Lower bounds from spin-reflection positivity for a C₁₀H₁₀ non-Kekulé diradical with one square in the Pariser–Parr–Pople model

The molecule is C₁₀H₁₀, with the SMILES [CH2]C=C(C([CH2])=C)C1=CC=C1. Its 10 carbons, numbered in that order, have one π orbital each, and the 10 bonds are 1–2–3–4–5, 7–8–9–10, 3–7, 4–6 and 7–10. The Hamiltonian is H = −t Σ hᵢⱼ + U Σ nᵢ↑nᵢ↓ + Σ Vᵢⱼ(nᵢ − 1)(nⱼ − 1), where hᵢⱼ = Σσ (c†ᵢσ cⱼσ + h.c.) hops along a bond. Here t = 2.4 eV and U = 11.26 eV. The geometry is idealized as flat, with bonds of 1.4 Å, regular rings, radial bonds from the rings and 120° angles in the chains; 1–2–3–4, 2–3–4–6 and 2–3–7–8 are trans. The last sum has each pair of atoms once. At r Å apart, Vᵢⱼ is Ohno's form U/√(1 + (Ur/14.4)²) rounded to 0.01 eV, which at the shortest distances gives 7.59 eV at 1.40 Å, 6.11 eV at 1.98 Å and 5.25 eV at 2.425 Å.

E(M) is the lowest energy of this finite lattice model with 10 π electrons and Sᶻ = M, that is, with total spin at least M. We certify these energies and the spin gap.

Bounds are rounded outwards (lower ones down, upper ones up), unless marked ≈. Differences and percentages come from the printed numbers, and errors marked < are rounded up.

Atoms 1, 3, 5, 6, 8 and 10 form one sublattice, against four in the other, and we start from half the difference, M = 1. Exchange particles and holes for the down spins, with a sign on one sublattice. A state becomes a 210×210 matrix W, indexed by the occupations a of six up electrons and b of six down holes. H acts as L(W) = TW + WT + D∘W, where T is the spinless hopping, ∘ multiplies entries, and D(a, b) = ½Σᵢⱼ Vᵢⱼ(aᵢ − bᵢ)(aⱼ − bⱼ) with Vᵢᵢ = 11.26 eV. Moving one electron from atom 1 to 2 costs D = 11.26 − 7.59 = 3.67 eV. The matrix V has no eigenvalue below 1.70 eV, so the cross term −a·Vb is minus a Gram matrix.

Replacing a Hermitian W by |W| can't raise that term and changes no other, so some lowest state has W₀ ⪰ 0 (Lieb). If W ≻ 0 and L(W) ⪰ eW, then E(1) tr(W₀W) = tr(W₀L(W)) ≥ e tr(W₀W). This matrix form of Barta's bound needs only 210×210 factorizations for 44,100 amplitudes. The Hückel levels are ±5.542, ±4.222, ±2.840, ±0.999 and 0 (twice) eV. W = 1 has L(W) = 2T, so the lowest six give e ≈ 2×(−13.603) = −27.206 eV. The best determinant found gives −18.34297 eV and a converged Lanczos vector −19.39816 eV. Errors below are measured from the latter, as shares of the correlation energy between the two, 1.05519 eV.

The matrix exp(−βT) is a projected spin-density-wave state, and multiplying its entries by exp(−gD), a Jastrow factor, keeps it positive (β and g are in 1/eV). With tr W² = 1 and δ = 10⁻⁷ added to the diagonal, the largest e and the Rayleigh quotient bracket E(1) (a dash is below −100):

β | g = 0 | g = 0.02 | g = 0.05 | g = 0.07 | g = 0.1
0.3 | [−30, −17.5] | [−21.7, −17.3] | [−21.0, −16.9] | [−21.2, −16.5] | [−21.7, −15.7]
0.5 | [–, −18.2] | [−63, −18.47] | [−22.7, −18.56] | [−20.27, −18.47] | [−20.8, −18.1]
0.7 | [–, −18.0] | [–, −18.48] | [−33, −18.84] | [−22.3, −18.91] | [−20.8, −18.79]
1.5 | [–, −17.6] | [–, −18.2] | [−54, −18.85] | [−39, −19.08] | [−29.3, −19.18]
3 | [–, −17.5] | [–, −18.1] | [−70, −18.78] | [−55, −19.03] | [−58, −19.17]
10 | [–, −17.4] | [–, −18.1] | [–, −18.75] | [–, −19.00] | [–, −19.15]

The best lower bound here, at β = 0.5 and g = 0.07, errs by 83%, and the best upper bound, at β = 1.5 and g = 0.1, by 21%. The latter state's own lower bound is worse than that of W = 1. Lanczos vectors grown from W = 1 needn't be positive, so δ is tuned for their lower bounds.

steps | least eigenvalue of W | δ | E(1) ≥ | error | E(1) ≤ | error
4 | −0.03 | 0.1 | −22.33 | 278% | −16.577 | 267%
8 | −0.009 | 0.1 | −20.61 | 115% | −18.939 | 44%
12 | −0.01 | 0.1 | −22.54 | 298% | −19.309 | 8.4%
16 | −0.002 | 0.03 | −22.82 | 324% | −19.3921 | 0.57%
24 | −10⁻⁴ | 0.001 | −19.87 | 45% | −19.39806 | 0.0095%
32 | −8×10⁻⁶ | 10⁻⁴ | −19.436 | 3.6% | −19.39816 | <0.0010%

After 98 Lanczos steps, W's eigenvalues begin 0.916, 0.230, 0.171, 0.154 and 0.141. With δ = 10⁻⁹ it proves −19.39817 ≤ E(1) ≤ −19.39816 eV, in 0.4 s. Other sectors go the same way.

M | size of W | free electrons | E(M) ≥ | E(M) ≤ | E(M) − E(M − 1)
0 | 252 | −27.206 | −19.3982 | −19.3981 | –
1 | 210 | −27.206 | −19.3982 | −19.3981 | [−0.0001, 0.0001]
2 | 120 | −25.208 | −17.9592 | −17.9591 | [1.4389, 1.4391]
3 | 45 | −19.528 | −13.8649 | −13.8648 | [4.0942, 4.0944]
4 | 10 | −11.084 | −7.6857 | −7.6856 | [6.1791, 6.1793]
5 | 1 | 0.000 | 0.0000 | 0.0000 | [7.6856, 7.6857]

So E(1) belongs to a triplet, no state lies more than 0.0001 eV below it, and the lowest state of higher spin is 1.4389 to 1.4391 eV above it, against 1.998 eV for free electrons.